Six spin-polarized electrons on Haldane's sphere at 2l = 10 with V₁ and V₃ repulsion

N = 6 spin-polarized electrons share the 11 orbitals of one Landau level on a sphere, a finite shell with l = 5. That is one flux quantum above the value 2l = 2 N − 3 of the Moore–Read ν = 1/2 state. With n_m the number of pairs of angular momentum 2l − m (m odd), and Haldane's pseudopotentials V_m as coefficients,
H = n₁ + 0.25 n₃.
Bound the ground-state energy E.

Bounds are rounded outwards (lower ones down, upper ones up), and the certificate's constant down. Gaps come from the printed numbers.

The 5 numbers n_m ≥ 0 sum to 15. Spread evenly over the pair states they give 6.205, the mean energy of all 462 states. The occupations 11000011110 of the L_z orbitals give E ≤ 5.019. An unrestricted determinant (40 ms) gives E ≤ 4.914. The best vector in 32 occupation states (6 ms) gives E ≤ 4.482. Gaps to the best upper bound are given as shares of the 1.723 gained below that mean.

Minimizing ⟨H⟩ over mean n_m, under conditions that every state obeys, bounds E from below. The rank-k density multipole has the square G_k = 6 + 2 Σ R_k(m) n_m ≥ 0, where the 6j symbol in R_k(m) = 11(−1)^m{5 5 10−m; 5 5 k} makes it a polynomial in x = (10 − m)(11 − m)/60 − 1: R₁ = x, R₂ = (60 x² + x − 20)/39. The five holes form h_m = n_m − (1/11) w_m ≥ 0 pairs in a channel of w_m states, so n₁ ≥ 19/11, n₃ ≥ 15/11, n₅ ≥ 1 and so on.
With G₁ alone, the minimum 2.596 has n₃ = 135/13 and n₅ = 60/13, where R₁ ≈ −0.067, −0.500 and G₁ = 0. Dually, with rounded multipliers, every V_m ≥ 0.2884 + 0.5769 R₁, and Σ R_k n_m ≥ −3, so E ≥ 15·0.2884 − 3·0.5769 ≥ 2.595.
With G₁ and G₂ alone, the minimum 3.883 has n₁ ≈ 1.16, n₃ = 185/17 and n₉ = 65/22, where R₂ ≈ −0.115, −0.508, 0.900 and G₁ = G₂ = 0. Dually, again with rounded multipliers, every V_m ≥ 0.5521 + 1.0027 R₁ + 0.4635 R₂, so E ≥ 15·0.5521 − 3·1.4662 ≥ 3.882.
With G₁, …, G₆ alone, the minimum 3.890 has n₁ ≈ 1.27, n₃ ≈ 10.47, n₅ ≈ 0.449 and n₉ ≈ 2.81, where R₆ ≈ −0.126, −0.368, 0.378, 0.300 and G₁ = G₂ = G₆ = 0.
With G₁, …, G₈ alone, the minimum 3.929 has n₁ ≈ 1.91, n₃ ≈ 8.07, n₅ ≈ 3.05, n₇ ≈ 0.0457 and n₉ = 169/88, where R₈ ≈ −0.008, −0.164, −0.423, 0.338, −0.200 and G₁ = G₂ = G₇ = G₈ = 0.
Each row gives the bound, and the multipole that its minimum violates most, both from unrounded n_m.
conditions | E ≥ | gap | worst multipole | time
G_k, k ≤ 1 | 2.596 | 109% | G₂ = −5.8 | <1 ms
G_k, k ≤ 2 | 3.883 | 35% | G₇ = −2.4 | <1 ms
G_k, k ≤ 3 | 3.883 | 35% | G₇ = −2.4 | <1 ms
G_k, k ≤ 4 | 3.883 | 35% | G₇ = −2.4 | <1 ms
G_k, k ≤ 5 | 3.883 | 35% | G₇ = −2.4 | <1 ms
G_k, k ≤ 6 | 3.890 | 34% | G₇ = −2.0 | <1 ms
G_k, k ≤ 8 | 3.929 | 32% | all ≥ 0 | <1 ms
all G_k, holes | 3.948 | 31% | all ≥ 0 | <1 ms

A rounded certificate for the full linear program subtracts
0.496 G₁ + 0.224 G₂ + 0.019 G₇ + 0.031 h₇
from H, leaving the constant −4.41428 and pair energies ≥ 0.55715. So E ≥ 15·0.55715 − 4.41428 ≥ 3.942. The best trial state's excess of 0.540 over that sits, by unrounded values, in G₂ (51%), G₁ (37%), h₇ (6%) and G₇ (5%), with the other 1% in smaller terms. The unrounded certificate, which isn't printed, proves the stronger 3.948.

For cubic O, O†O + OO† has no three-body part, so it constrains the n_m too. Its positivity for O = a†a†a† (T1: 11 blocks up to 2×2, 10 ms) gives 4.190 (gap 17%). Adding O = a†a†a (T2: 15 blocks up to 5×5, 20 ms) gives 4.317 (gap 9.6%). In all, 4.317 ≤ E ≤ 4.482, with the lower bound from the run with T2, whose own certificate isn't printed.

The mean n_m at each optimum, and the structure factor from all the unrounded n_m (uncertified):
m | x | spread evenly | linear program | + T1, T2 | best trial
1 | 0.50 | 5.18 | 1.90 | 2.61 | 2.89
3 | −0.07 | 4.09 | 8.19 | 6.82 | 6.38
5 | −0.50 | 3.00 | 2.65 | 2.96 | 3.09
7 | −0.80 | 1.91 | 0.64 | 1.47 | 1.72
9 | −0.97 | 0.82 | 1.62 | 1.14 | 0.93
G_k/6 for k = 1, …, 10, linear program: 0, 0, 0.84, 1.90, 0.56, 0.33, 0, 0.14, 0.81, 0.42.
+ T1, T2: 0.03, 0.17, 0.87, 1.39, 0.66, 0.36, 0.19, 0.29, 0.59, 0.46.
Best trial: 0.07, 0.20, 0.89, 1.20, 0.70, 0.36, 0.25, 0.34, 0.51, 0.48.

With the same H and other fluxes:
2l | E ≥ | E ≤
8 | 6.254 | 6.278
9 | 5.033 | 5.038
10 | 4.317 | 4.482
11 | 3.594 | 3.597
The cusp E(9) + E(11) − 2E(10) lies between −0.337 and 0.001, which leaves its sign open.